Bounds on the magnetization curve of the spin-3/2 Heisenberg antiferromagnet on a three-coordinated tetragonal net, J = (1, 3/4)

Spins 3/2 sit on an infinite three-coordinated tetragonal net. Its 3D cell has eight sites (A1 to A8), and A8(1,0,0) is A8 shifted by (1,0,0) cells. Each cell's twelve bonds form two symmetry classes:
class 1, J₁ = 1: A1–A2, A1–A4, A2–A3, A3–A4, A5–A6, A5–A8, A6–A7, A7–A8 (making squares)
class 2, J₂ = 3/4: A1–A8(1,0,0), A2–A5, A3–A6(0,−1,0), A4–A7(0,−1,−1) (making dimers)
H = Σ J Sᵢ·Sⱼ − h Σ Sᶻᵢ counts each bond once, with ħ = 1. Bound the ground-state energy per site e at every h ≥ 0, and the field h* at which all spins become polarized.

Decimal bounds and ranges are rounded outwards (lower ends down, upper ends up). Gaps and the trial energy's size come from the rounded bounds.

Let c₁, c₂ be the mean of ⟨S·S⟩ over each class, and m that of ⟨Sᶻ⟩. Then e = c₁ + (3/8)c₂ − hm. A piece with total spin T has Tᶻ ≤ T, so any rising line under its levels, plotted against T, is an operator inequality in Tᶻ. Averaged over the piece's symmetry copies, it holds for these means in any state. S₁, S₂, … are a piece's spins as listed, and a sum of spins shares its letter with its quantum number.

The bond A1–A2 has levels −15/4, −11/4, −3/4, 9/4 at T = 0, 1, 2, 3, so c₁ ≥ max[−15/4, 2m − 15/4, 4m − 19/4, 6m − 27/4].
The bond A1–A8(1,0,0) likewise gives c₂ ≥ max[−15/4, 2m − 15/4, 4m − 19/4, 6m − 27/4].
(a) On the square {A1, A3, A2, A4} (opposite corners first), K = S₁+S₂, L = S₃+S₄ and T = K+L give K·L = (1/2)T(T+1) − (1/2)L(L+1) − (1/2)K(K+1). Its lowest level for each T is −12, −11, −9, −6, −2, 3, 9 at T = 0, 1, 2, 3, 4, 5, 6, and Tᶻ averages to 4m. So
  4c₁ ≥ max[−12, 4m − 12, 8m − 13, 12m − 15, 16m − 18, 20m − 22, 24m − 27].
(b) On the three-arm star {A1, A2, A4, A8(1,0,0)}, K = S₂+S₃+S₄ and T = S₁+K give S₁·K = (1/2)T(T+1) − (1/2)K(K+1) − 15/8. Its lowest level for each T is −15/4, −21/4, −27/4, −33/4, −17/4, 3/4, 27/4 at T = 0, 1, 2, 3, 4, 5, 6, and Tᶻ averages to 4m. So
  2c₁ + c₂ ≥ max[−33/4, 16m − 81/4, 20m − 97/4, 24m − 117/4].

Minimizing e under these, with c₁ ≤ 9/4, c₂ ≤ 9/4 and |m| ≤ 3/2, gives a broken line:
h | optimal c₁, c₂ | optimal m | e ≥
0 to 1/4 | −3, −9/4 | 0 | −123/32
1/4 to 1/2 | −11/4, −11/4 | 1/4 | −121/32 − (1/4)h
1/2 to 11/4 | −31/12, −37/12 | 1/3 | −359/96 − (1/3)h
11/4 to 9/2 | −9/4, −11/4 | 1/2 | −105/32 − (1/2)h
9/2 to 11/2 | −3/2, −7/4 | 3/4 | −69/32 − (3/4)h
11/2 to 29/4 | −1/2, −3/4 | 1 | −25/32 − h
29/4 to 33/4 | 3/4, 3/4 | 5/4 | 33/32 − (5/4)h
above 33/4 | 9/4, 9/4 | 3/2 | 99/32 − (3/2)h
As e is concave in h, and its slope is at least −3/2, only the corners need proof, each by a positive combination of the inequalities. For example:
  h = 0: e = (1/4)c₁ + (3/8)(2c₁ + c₂) ≥ −3/4 − 99/32 = −123/32
  h = 9/2: e = (3/8)(c₂ − 4m) + (c₁ − 3m) ≥ −57/32 − 15/4 = −177/32
  h = 33/4: e = (c₁ − 6m) + (3/8)(c₂ − 6m) ≥ −27/4 − 81/32 = −297/32

Trial states give upper bounds. In the cone state the spins have azimuth 0° at A1, 180° at A2, 0° at A3, 180° at A4, 0° at A5, 180° at A6, 0° at A7, 180° at A8 in every cell, and one polar angle θ. So e ≤ −(99/32) sin²θ + (99/32) cos²θ − (3/2)h cos θ, which is least at cos θ = (4/33)h, up to 1.
State 1 has A1, A3, A5 and A7 down and the rest up: c₁ = −9/4, c₂ = −9/4 and m = 0, so e ≤ −99/32.
State 2 has all spins up: c₁ = 9/4, c₂ = 9/4 and m = 3/2, so e ≤ 99/32 − (3/2)h.

The pieces are added one at a time below. Gaps are relative to 3.093, the size of the trial energy at h = 0. The last column is what the inequalities allow once e is at most the trial energy, before that is rounded.
h | e ≥ from bonds | with (a) | with (b) | e ≤ | gap | m over its saturated value
0 | −5.157 | −4.407 | −3.844 | −3.093 (state 1) | 24% | ≤ 0.37
2 | −5.157 | −4.469 | −4.407 | −3.457 (cone) | 31% | ≤ 0.54
4 | −5.782 | −5.282 | −5.282 | −4.548 (cone) | 24% | 0.12 to 0.72
6 | −7.032 | −6.782 | −6.782 | −6.366 (cone) | 13% | 0.37 to 0.87
8 | −9.032 | −8.969 | −8.969 | −8.911 (cone) | 1.9% | 0.78 to 0.99

Above h = 33/4 the lower bound equals the polarized state's energy, so h* ≤ 33/4 = 8.25. The cone is lower than that state up to h = 33/4. So h* = 33/4 exactly.